XY ring of four spins with a staggered mode

With Pauli matrices X, Y, Z, and no cut-off on the quanta, whose energy is the unit,
H = h + a†a + gV(a + a†), g = 0.4,
h = 0.5(Z₁ + Z₂ + Z₃ + Z₄) − 0.25(X₁X₂ + Y₁Y₂ + X₁X₄ + Y₁Y₄ + X₂X₃ + Y₂Y₃ + X₃X₄ + Y₃Y₄),
V = Z₁ − Z₂ + Z₃ − Z₄.
Enclose the lowest energy E.

Bounds, which may include a small safety margin, are rounded outwards (lower ones down, upper ones up). Gaps come from the printed numbers.

h has the lowest level −2.000. With |A|² = A†A, dropping |a + gV|² leaves h − 0.16V² ≥ −3.188, where
V² = 4 − 2(Z₁Z₂ − Z₁Z₃ + Z₁Z₄ + Z₂Z₃ − Z₂Z₄ + Z₃Z₄).
The bound ignores the commutators
C = [h, V] = −i(X₁Y₂ − Y₁X₂ + X₁Y₄ − Y₁X₄ − X₂Y₃ + Y₂X₃ + X₃Y₄ − Y₃X₄),
D = [V, C] = 4(X₁X₂ + Y₁Y₂ + X₁X₄ + Y₁Y₄ + X₂X₃ + Y₂Y₃ + X₃X₄ + Y₃Y₄),
C†C = 8 − 2(Z₁Z₂ + Z₁Z₄ + Z₂Z₃ + Z₃Z₄) + 4(X₁X₃ + Y₁Y₃ + X₂X₄ + Y₂Y₄) − 2(X₁X₂Y₃Y₄ + X₁Y₂Y₃X₄ + Y₁X₂X₃Y₄ + Y₁Y₂X₃X₄) + 4(X₁Y₂X₃Y₄ + Y₁X₂Y₃X₄).

Eigenstates have ⟨[H, Va]⟩ = ⟨(C − V)a − gV²⟩ = 0. Adding cg times this and its adjoint turns the square into |a + g(1 − c)V − gcC|², and leaves h − g²[(1 + c²)V² − c(1 − c)D + c²C†C]. Its lowest level, a lower bound on E for any c, is at least −2.989 at c = 0.1, −2.939 at 0.15, −2.920 at 0.2, −3.041 at 0.25 and −3.252 at 0.3 (near the best of eleven values tried, 10 ms in all). For c = 0.2 the operator is
h − 0.1664V² + 0.0256D − 0.0064C†C = −0.7168 + 0.5(Z₁ + Z₂ + Z₃ + Z₄) − 0.1476(X₁X₂ + Y₁Y₂ + X₁X₄ + Y₁Y₄ + X₂X₃ + Y₂Y₃ + X₃X₄ + Y₃Y₄) + 0.3456(Z₁Z₂ + Z₁Z₄ + Z₂Z₃ + Z₃Z₄) − 0.0256(X₁X₃ + Y₁Y₃ + X₂X₄ + Y₂Y₄) − 0.3328(Z₁Z₃ + Z₂Z₄) + 0.0128(X₁X₂Y₃Y₄ + X₁Y₂Y₃X₄ + Y₁X₂X₃Y₄ + Y₁Y₂X₃X₄) − 0.0256(X₁Y₂X₃Y₄ + Y₁X₂Y₃X₄).

The adiabatic bound works with the coordinate q = (a + a†)/2 instead. The zero-point energy of an oscillator of frequency κ gives a†a ≥ (1 − κ²)q² − (1 − κ)/2, and what is left can be minimized at each q. The lowest level of h + 0.8qV is concave in q, so it lies above its chords, and its slope is at most 3.2 in size. At q = 0, ±0.25, …, ±2 it is at least −2.001, −2.078, −2.281, −2.786, −3.499, −4.243, −5.004, −5.776, −6.555. With κ = 0.1 the worst piece is −0.372 − 3.088q + 0.99q² − 0.45, at q ≈ 1.560, so E ≥ −3.231. A finer and wider grid gives −3.230 at κ = 0.1, and a coherent state at q = 1.5625 gives E ≤ −2.754.

Ritz gives −2.199 with 1 quantum, −2.245 with 2, −2.624 with 4 and −2.7807 with 8. From below, E ≥ x if every 16×16 pivot Fₙ = h + n − x − (n + 1)g²VFₙ₊₁⁻¹V is positive, where a completed square shows Fₙ ≥ n/2 for large n. With that and Ritz at 24 quanta, E is in [−2.7845943, −2.7845942] (60 ms). Relative to the shift from h's level (≈ 0.785) the gaps are 51% (square), 17% (commutator) and 57% (adiabatic).

uncertified means | h | V² | D | C†C
lowest level at c = 0 | −1.05 | 13.37 | 16.78 | 5.26
at c = 0.2 | −0.79 | 14.62 | 12.72 | 2.77
Ritz state, with ⟨a†a⟩ ≈ 2.2 | −0.46 | 15.07 | 7.29 | 15.86

As g varies, with the lower bounds on the left:
g | square | commutator (c) | adiabatic (κ) | E | coherent state
0.1 | −2.040 | −2.023 (0.2) | −2.026 (0.95) | [−2.014, −2.013] | −1.999
0.2 | −2.160 | −2.090 (0.2) | −2.126 (0.75) | [−2.056, −2.055] | −1.999
0.3 | −2.360 | −2.202 (0.2) | −2.306 (0.4) | [−2.131, −2.130] | −1.999
0.4 | −3.188 | −2.920 (0.2) | −3.230 (0.1) | [−2.785, −2.784] | −2.754
0.6 | −6.089 | −5.933 (0.1) | −6.337 (0.05) | [−5.851, −5.850] | −5.846
0.8 | −10.432 | −10.317 (0.05) | −10.789 (0) | [−10.291, −10.290] | −10.285